A moment bootstrap for the infinite-U Hubbard model on the square lattice with diagonal bonds at n = 2/5

Spin-½ electrons move on an infinite two-dimensional lattice, and the operators c are projected so that no site is doubly occupied. The bond vectors, in the lattice basis, are of two types:
  α (sides): (1,0), (0,1), with t = −1
  β (diagonals): (1,1), (1,−1), with t = −0.25
Each site has eight bonds.

  H = −Σ_bonds t T_ij,

with T_ij = Σ_σ (c†_iσ c_jσ + h.c.) and n_i = n_i↑ + n_i↓. There are n = 2/5 electrons per site, and e is the ground-state energy per site. Which families of operators raise the lower bound on e most?

Bounds on e are rounded outwards (lower ones down, upper ones up), and a tiny safety margin can shift even round values. Gaps and percentages come from the rounded bounds.

For any operators O_a, the matrix ⟨O_a† O_b⟩ is positive semidefinite. The expectation values (moments) of a ground state averaged over the symmetries of H obey this. So the least energy of all symmetric moments that do, and that have the given density, is a lower bound, which a sum of squares certifies. Sites are named by position, so 10 is the site at (1,0). The equation of motion
  [c↑(11), H] = 0.25 [c↑(00) + c↑(02) + c↑(20) + c↑(22)] + [c↑(01) + c↑(10) + c↑(12) + c↑(21)] − 0.125 n(11) [c↑(00) + c↑(02) + c↑(20) + c↑(22)] + 0.25(S(11)·σ [c(00) + c(02) + c(20) + c(22)])↑ − 0.5 n(11) [c↑(01) + c↑(10) + c↑(12) + c↑(21)] + (S(11)·σ [c(01) + c(10) + c(12) + c(21)])↑
suggests which O to try, with S_i the spin at i and σ the Pauli matrices.

Positive density matrices on single bonds, kept throughout, give e ≥ −2.0001. At that optimum the amplitudes g = ⟨c†_i↑ c_j↑⟩ around a site have Σg² = 8 × 0.200² ≈ 0.320, above Pauli's limit ⟨n↑⟩(1 − ⟨n↑⟩) = 0.200 × 0.800 ≈ 0.160. Operators are taken from windows: those of radius 0 to 3, counted in bonds, around the sites 00 01 02 10 11 12 20 21 hold 8, 24, 48 and 80 sites. Taking as O every c_i and c†_i in the largest window gives −0.9076. That optimum has Σg² = 4 × 0.132² + 4 × 0.076² ≈ 0.093. The site is empty, spin up or spin down with probabilities 0.600, 0.200 and 0.200, and Cauchy–Schwarz limits Σg² to 0.600 × 0.200 ≈ 0.120. With windows of radius 0, 1, 2 and 3 this bound is −0.9951, −0.9337, −0.9139 and −0.9076.

Upper bounds come from trial states. Uncorrelated sites, filled at random, have energy 0. A Fermi sea with one fixed spin direction on each site (a net spin of 0.20 per site) gives e ≤ −0.7459. Separate strips holding 13/16 of the bonds, in matrix-product states of bond dimension 50, give e ≤ −0.7036. A gap is the distance from a lower bound to −0.7459, relative to the energy 0.7459 gained over the uncorrelated sites.

Each round now tries every remaining family and keeps the best. One-site operators fill the window of radius 1, and the others that of radius 0, which has 17 bonds. Here a pair i, j is a bond; l is two bonds from i; ñ_i = n_i − 2/3. Adjoints and all spin components are included. The 5-site ρ is the density matrix of the sites 00 01 02 10 11. A ground state also has ⟨[H, O]⟩ = 0, which is tried for number-conserving O of low degree whose equation needs no new moments. Each entry is the rise of the rounded lower bound, in percent of the distance 0.1617 from −0.9076 to the upper bound, and 0 stands for anything under 0.05.
family | new moments at first | round 1 | round 2 | round 3 | round 4
{n_i, S_i, c†_i c_j} | 121 | 0 | 2.3 | 0 | 0
c_i c_j | 38 | 0 | 1.1 | 0 | 0
ñ_i c_j | 155 | 15.3 | 4.6 | kept | kept
S_i c_j | 196 | 29.7 | kept | kept | kept
S_i S_j | 41 | 0 | 0 | 0 | 0
ñ_i ñ_j | 20 | 0 | 0 | 0 | 0
c_i c_l | 42 | 0 | 0 | 0.1 | 0
ñ_i c_l | 211 | 0 | 0.1 | 0.3 | 0.2
S_i S_l | 38 | 0 | 0 | 0 | 0
5-site ρ | 452 | 0 | 3.3 | 0.7 | kept
⟨[H, O]⟩ = 0 | 0 | no equations | no equations | no equations | no equations
Once S_i c_j is in, the gain from 5-site ρ grows from 0% to 3.3%. Once S_i c_j is in, the gain from {n_i, S_i, c†_i c_j} grows from 0% to 2.3%. Most of what ñ_i c_j offered in round 1 is also supplied by S_i c_j. Most of what 5-site ρ offered in round 2 is also supplied by ñ_i c_j.

In the ladder each row adds to those above it. The last columns are some uncertified means at one optimum. Sums and limits use their unrounded values.
added | moments | largest matrix | seconds for this solve alone | lower bound | gap | T_ij on α | T_ij on β | S_i·S_j on α | S_i·S_j on β | Σg² | its Cauchy–Schwarz limit
bonds only | 7 | 2 | <0.1 | −2.0001 | 168% | −0.800 | −0.800 | 0.000 | 0.000 | 0.320 | 0.120
c_i | 49 | 80 | 0.2 | −0.9076 | 22% | −0.529 | 0.302 | −0.017 | −0.035 | 0.093 | 0.120
S_i c_j | 245 | 114 | 0.7 | −0.8595 | 15% | −0.484 | 0.219 | −0.001 | −0.036 | 0.071 | 0.120
ñ_i c_j | 462 | 148 | 2 | −0.8521 | 14% | −0.479 | 0.213 | −0.001 | −0.034 | 0.069 | 0.120
5-site ρ | 793 | 148 | 3 | −0.8510 | 14% | −0.479 | 0.213 | −0.003 | −0.032 | 0.069 | 0.120
ñ_i c_l | 1040 | 170 | 5 | −0.8507 | 14% | −0.478 | 0.212 | −0.003 | −0.032 | 0.068 | 0.120
all the others at once | 1304 | 170 | 7 | −0.8504 | 14% | −0.479 | 0.214 | −0.003 | −0.032 | 0.069 | 0.120

From the bound −0.8507 after round 4, leaving out c_i costs 0.0530; S_i c_j costs 0.0251; ñ_i c_j costs 0.0032; 5-site ρ costs 0.0009; ñ_i c_l costs 0.0003.

The gap 0.1045 of the best bound splits among the terms of H by the difference of their uncertified means:
term | coefficient per site | mean in the bound | in the best trial state | part of the gap
T_ij on α bonds | 2 | −0.479 | −0.387 | 0.184
T_ij on β bonds | 0.5 | 0.214 | 0.056 | −0.079

Result: −0.8504 ≤ e ≤ −0.7459, a gap of 14%.